How much charge puts SH¹⁶⁺'s 1sσ level at −1250/9?

An electron in ℝ³ has H = −½Δ − λ(16/r_A + 1/r_B) in atomic units, with A and B fixed 0.06 apart. 1sσ is the lowest level with axial angular momentum 0. We enclose the coupling λ at which its energy is −1250/9.

Bounds are rounded outwards (lower ones down, upper ones up), and the denominator ⟨P·WP⟩ is rounded down. Gaps come from the printed bounds.

Put ξ = (r_A+r_B)/0.06, η = (r_B−r_A)/0.06 and ψ = e^(−0.5ξ)P(ξ,η). Times 2r_Ar_B, the equation becomes LP = λWP, with W = 1.02ξ + 0.9η ≥ 0.12 and
LP = −(ξ²−1)(P_ξξ − P_ξ) − 2ξ(P_ξ − 0.5P) − (1−η²)(P_ηη − 0.25P) + 2ηP_η.
L is symmetric for the weight e^(−ξ), under which ξ and η are independent, with ⟨ξ⟩ = 2, ⟨ξ²⟩ = 5, ⟨η²⟩ = 1/3, ⟨η⁴⟩ = 1/5, ⟨η⁶⟩ = 1/7, ⟨η⁸⟩ = 1/9 and ⟨η¹⁰⟩ = 1/11.

λ is the lowest eigenvalue of this problem, and Temple's bound needs a floor ρ under the second. The values of 1/λ are the eigenvalues of the attraction relative to −½Δ + 1250/9. For one charge Z they are (3/50)Z times 1 (once), 1/2, 1/3, …, from hydrogen's levels at m = 0. By Weyl's inequality, the sum's second is at most A's second plus B's first. So 1/λ₂ ≤ (24/25)(1/2) + (3/50)(1), and ρ = 50/27 will do. Adding the two top ones already gives λ ≥ 50/51.

L acts as
L(1) = 0.25 + ξ − 0.25η²,
L(η) = 2.25η + ξη − 0.25η³,
L(η²) = −2 + 6.25η² + ξη² − 0.25η⁴,
L(η³) = −6η + 12.25η³ + ξη³ − 0.25η⁵,
so P = 44 + 20η + 5η² + η³ has LP = 1 + 44ξ + 39η + 20ξη + 20.25η² + 5ξη² + 7.25η³ + ξη³ − 1.25η⁴ − 0.25η⁵ and WP = 44.88ξ + 39.6η + 20.4ξη + 18η² + 5.1ξη² + 4.5η³ + 1.02ξη³ + 0.9η⁴.
Then ⟨P·LP⟩/⟨P·WP⟩ ≈ 5106.403/5128.577, the mean, is between 0.99567 and 0.99568, so λ ≤ 0.99568. The residual f = LP − WP is
1 − 0.88ξ − 0.6η − 0.4ξη + 2.25η² − 0.1ξη² + 2.75η³ − 0.02ξη³ − 2.15η⁴ − 0.25η⁵.
Averaged over η, f² is about 2.220 − 2.680ξ + 0.8917ξ², and its exact coefficients give ⟨f²⟩ ≤ 1.32. The variance is at most ⟨f²/W⟩/⟨P·WP⟩, and W ≥ 0.12 puts that under 1.32/(0.12×5128.577) ≤ 0.00215. Temple's bound, mean − variance/(ρ − mean), is λ ≥ 0.99567 − 0.00215/(50/27 − 0.99568) ≥ 0.9931.

Goerisch's device recovers what W ≥ 0.12 wastes: for any polynomial w, ⟨f²/W⟩ ≤ 2⟨fw⟩ − ⟨Ww²⟩ + ⟨(f−Ww)²⟩/0.12. From 11.0 at w = 0, the best w of degrees (0,1) in ξ and η gives 5.16 (λ ≥ 0.99449), (1,2) gives 2.36 (λ ≥ 0.99513), (1,4) gives 1.43 (λ ≥ 0.99534), (2,6) gives 0.791 (λ ≥ 0.99548) and (4,8) gives 0.537 (λ ≥ 0.99554).

At w = 0, dropping any term but the 44 from 44 + 20η + 5η² + η³ leaves only λ ≤ 1.06 without 20η, [0.827, 0.999] without 5η² and [0.9889, 0.9958] without η³.

Lehmann's method maximizes Temple's bound over all P of given degrees in ξ and η, still with ρ = 50/27. The small w has the same degrees as P, and the large w, which the gap refers to, one more in ξ and two more in η. Each row raises whichever degree turns out to help more.
degrees | λ ≥ (small w) | λ ≥ (large w) | λ ≤ | gap/λ | time
(0,0) | none | 0.765 | 1.063 | 30% | 1 ms
(0,1) | 0.896 | 0.981 | 0.999 | 1.8% | 2 ms
(0,2) | 0.99187 | 0.99498 | 0.99570 | 0.072% | 3 ms
(0,3) | 0.99480 | 0.99544 | 0.99567 | 0.023% | 4 ms
(1,3) | 0.995455 | 0.995579 | 0.995640 | 0.0061% | 10 ms
(2,3) | 0.995575 | 0.995616 | 0.995637 | 0.0021% | 20 ms
(3,3) | 0.9956070 | 0.9956273 | 0.9956365 | 0.00092% | 40 ms
(4,3) | 0.9956163 | 0.9956310 | 0.9956364 | 0.00054% | 70 ms
(4,4) | 0.9956312 | 0.9956340 | 0.9956362 | 0.00022% | 0.1 s

By scaling, charges 16 and 1 at the distance 0.06λ have the energy (−1250/9)/λ². By the virial theorem, distance times energy falls as they part, so SH¹⁶⁺ at 0.06 has 1sσ below (−1250/9)/0.995637 ≤ −139.4.